Testing a bound from the variance for a quartic single well

(a) A particle on the line has H = −d²/dx² + V with V = x⁴/2 − x³/4 + x/4 (ħ²/2m = 1). E₀ is its lowest energy. The state ψ = φ = e^(−2x²/3) has mean energy η and variance σ². Let C = η − σ. Prove or refute the claim E₀ ≥ C.
(b) A particle on the line has H = −d²/dx² + V with V = x⁴/2 − x³/4 + 2x (ħ²/2m = 1). The state ψ = φ = e^(−3(x + 1/2)²/4) has mean energy η and variance σ². The rest is as in (a).
(c) A particle on the line has H = −d²/dx² + V with V = x⁴/2 − x³/4 + 4x (ħ²/2m = 1). The state ψ = φ = e^(−(x + 1)²) has mean energy η and variance σ². The rest is as in (a).

Bounds are rounded outwards (lower ones down, upper ones up), energy variances are rounded up, and in the proof C is rounded towards E₀. Gaps and percentages come from the rounded numbers as printed.

(a) For ψ = φ = e^(−2x²/3), (H − 1)ψ = (x⁴/2 − x³/4 − 16x²/9 + x/4 + 1/3)φ. Averaging over the normalized φ², x is Gaussian with mean 0 and variance 3/8, so ⟨x⟩ = 0, ⟨x²⟩ = 3/8, ⟨x³⟩ = 0, ⟨x⁴⟩ = 27/64, ⟨x⁵⟩ = 0, ⟨x⁶⟩ = 405/512, ⟨x⁷⟩ = 0 and ⟨x⁸⟩ = 8505/4096. Then
  (ψ, (H − 1)ψ) = ⟨x⁴/2 − x³/4 − 16x²/9 + x/4 + 1/3⟩ = 27/128 − 2/3 + 1/3 = −47/384
  ‖(H − 1)ψ‖² = ⟨x⁸/4 − x⁷/4 − 247x⁶/144 + 41x⁵/36 + 2183x⁴/648 − 19x³/18 − 485x²/432 + x/6 + 1/9⟩ = 8505/16384 − 11115/8192 + 2183/1536 − 485/1152 + 1/9 = 4483/16384
so η = 1 − 47/384 = 337/384 and σ² = 4483/16384 − (47/384)² < 0.259. Exactly, σ² = 19069/73728, so C = 337/384 − √(19069/73728) < 0.370. Some point of the spectrum lies within σ of η, but it need not be the lowest.

For real W(x), integrating ‖ψ′ + Wψ‖² by parts gives H = A†A + U, with A = d/dx + W and U = V + W′ − W². As A†A ≥ 0, E₀ ≥ inf U, and a number lies under U if the difference can be written with no negative term. With W = ax, U = x⁴/2 − x³/4 − a²x² + x/4 + a, and inf U is largest near a = 0.847. For W = x,
  W′ = 1 and W² = x²
  U = x⁴/2 − x³/4 − x² + x/4 + 1
  U − 11/25 = x⁴/2 − x³/4 − x² + x/4 + 14/25 = (1/2)(x² − x/4 − 21/20)² + (3/160)(x − 1/3)² + 1/150 ≥ 0
so E₀ ≥ 11/25 = 0.44. That exceeds C, so the claim is true here. From above, E₀ ≤ η.

So 0.440 ≤ E₀ ≤ 0.878, a gap of 48% of the zero-point energy (0.909). Numerically (uncertified) E₀ ≈ 0.8383. On the same scale the lower bound misses it by 44%, and the upper by 4.4%. C ≈ 0.3690 lies below the numerical E₀ by 52% of that scale. The next level is near 2.99, against η ≈ 0.878.

(b) For ψ = φ = e^(−3(x + 1/2)²/4), Hψ = (x⁴/2 − x³/4 − 9x²/4 − x/4 + 15/16)φ. Averaging over the normalized φ², x is Gaussian with mean −1/2 and variance 1/3, so ⟨x⟩ = −1/2, ⟨x²⟩ = 7/12, ⟨x³⟩ = −5/8, ⟨x⁴⟩ = 43/48, ⟨x⁵⟩ = −41/32, ⟨x⁶⟩ = 1229/576, ⟨x⁷⟩ = −4181/1152 and ⟨x⁸⟩ = 46955/6912. Then
  (ψ, Hψ) = ⟨x⁴/2 − x³/4 − 9x²/4 − x/4 + 15/16⟩ = 43/96 + 5/32 − 21/16 + 1/8 + 15/16 = 17/48
  ‖Hψ‖² = ⟨x⁸/4 − x⁷/4 − 35x⁶/16 + 7x⁵/8 + 49x⁴/8 + 21x³/32 − 133x²/32 − 15x/32 + 225/256⟩ = 46955/27648 + 4181/4608 − 43015/9216 − 287/256 + 2107/384 − 105/256 − 931/384 + 15/64 + 225/256 = 1007/1728
so η = 17/48 and σ² = 1007/1728 − (17/48)² = 3161/6912. So C = 17/48 − √(3161/6912) < −0.322.

With W = kx² + bx + a, U = (1/2 − k²)x⁴ − (2bk + 1/4)x³ − (2ak + b²)x² + (−2ab + 2k + 2)x + b − a², and inf U is largest near a = 0.715, b = 0.732 and k = −0.509. For W = −x²/2 + 7x/10 + 7/10,
  W′ = 7/10 − x and W² = x⁴/4 − 7x³/10 − 21x²/100 + 49x/50 + 49/100
  U = x⁴/4 + 9x³/20 + 21x²/100 + x/50 + 21/100
  U − 1/6 = x⁴/4 + 9x³/20 + 21x²/100 + x/50 + 13/300 = (1/4)x²(x + 9/10)² + (3/400)(x + 4/3)² + 3/100 ≥ 0
so E₀ ≥ 1/6 > 0.166. That exceeds C, so the claim is true here. From above, E₀ ≤ η.

So 0.166 ≤ E₀ ≤ 0.355, a gap of 12% of the zero-point energy (1.59). Numerically (uncertified) E₀ ≈ 0.3017. On the same scale the lower bound misses it by 8.5%, and the upper by 3.4%. C ≈ −0.3221 lies below the numerical E₀ by 39% of that scale. The next level is near 3.04, against η ≈ 0.354.

(c) For ψ = φ = e^(−(x + 1)²), (H + 1)ψ = (x⁴/2 − x³/4 − 4x² − 4x − 1)φ. Averaging over the normalized φ², x is Gaussian with mean −1 and variance 1/4, so ⟨x⟩ = −1, ⟨x²⟩ = 5/4, ⟨x³⟩ = −7/4, ⟨x⁴⟩ = 43/16, ⟨x⁵⟩ = −71/16, ⟨x⁶⟩ = 499/64, ⟨x⁷⟩ = −925/64 and ⟨x⁸⟩ = 7193/256. Then
  (ψ, (H + 1)ψ) = ⟨x⁴/2 − x³/4 − 4x² − 4x − 1⟩ = 43/32 + 7/16 − 5 + 4 − 1 = −7/32
  ‖(H + 1)ψ‖² = ⟨x⁸/4 − x⁷/4 − 63x⁶/16 − 2x⁵ + 17x⁴ + 65x³/2 + 24x² + 8x + 1⟩ = 7193/1024 + 925/256 − 31437/1024 + 71/8 + 731/16 − 455/8 + 30 − 8 + 1 = 5/8
so η = −1 − 7/32 = −39/32 and σ² = 5/8 − (7/32)² = 591/1024. So C = −39/32 − √(591/1024) = −39/32 − √591/32 < −1.978.

With W = bx² + a, U = (1/2 − b²)x⁴ − x³/4 − 2abx² + (2b + 4)x − a², and inf U is largest near a = 0.675 and b = −0.698. For W = 11/16 − 11x²/16,
  W′ = −11x/8 and W² = 121x⁴/256 − 121x²/128 + 121/256
  U = 7x⁴/256 − x³/4 + 121x²/128 + 21x/8 − 121/256
  U + 19/10 = (x + 1)²[(13/768)(x − 9)² + x²/96] + (5/32)(x + 3/5)² ≥ 0
so E₀ ≥ −19/10 = −1.9. That exceeds C, so the claim is true here. From above, E₀ ≤ η.

So −1.900 ≤ E₀ ≤ −1.218, a gap of 33% of the zero-point energy (2.08). Numerically (uncertified) E₀ ≈ −1.2638. On the same scale the lower bound misses it by 31%, and the upper by 2.2%. C ≈ −1.9785 lies below the numerical E₀ by 34% of that scale. The next level is near 2.42, against η ≈ −1.22.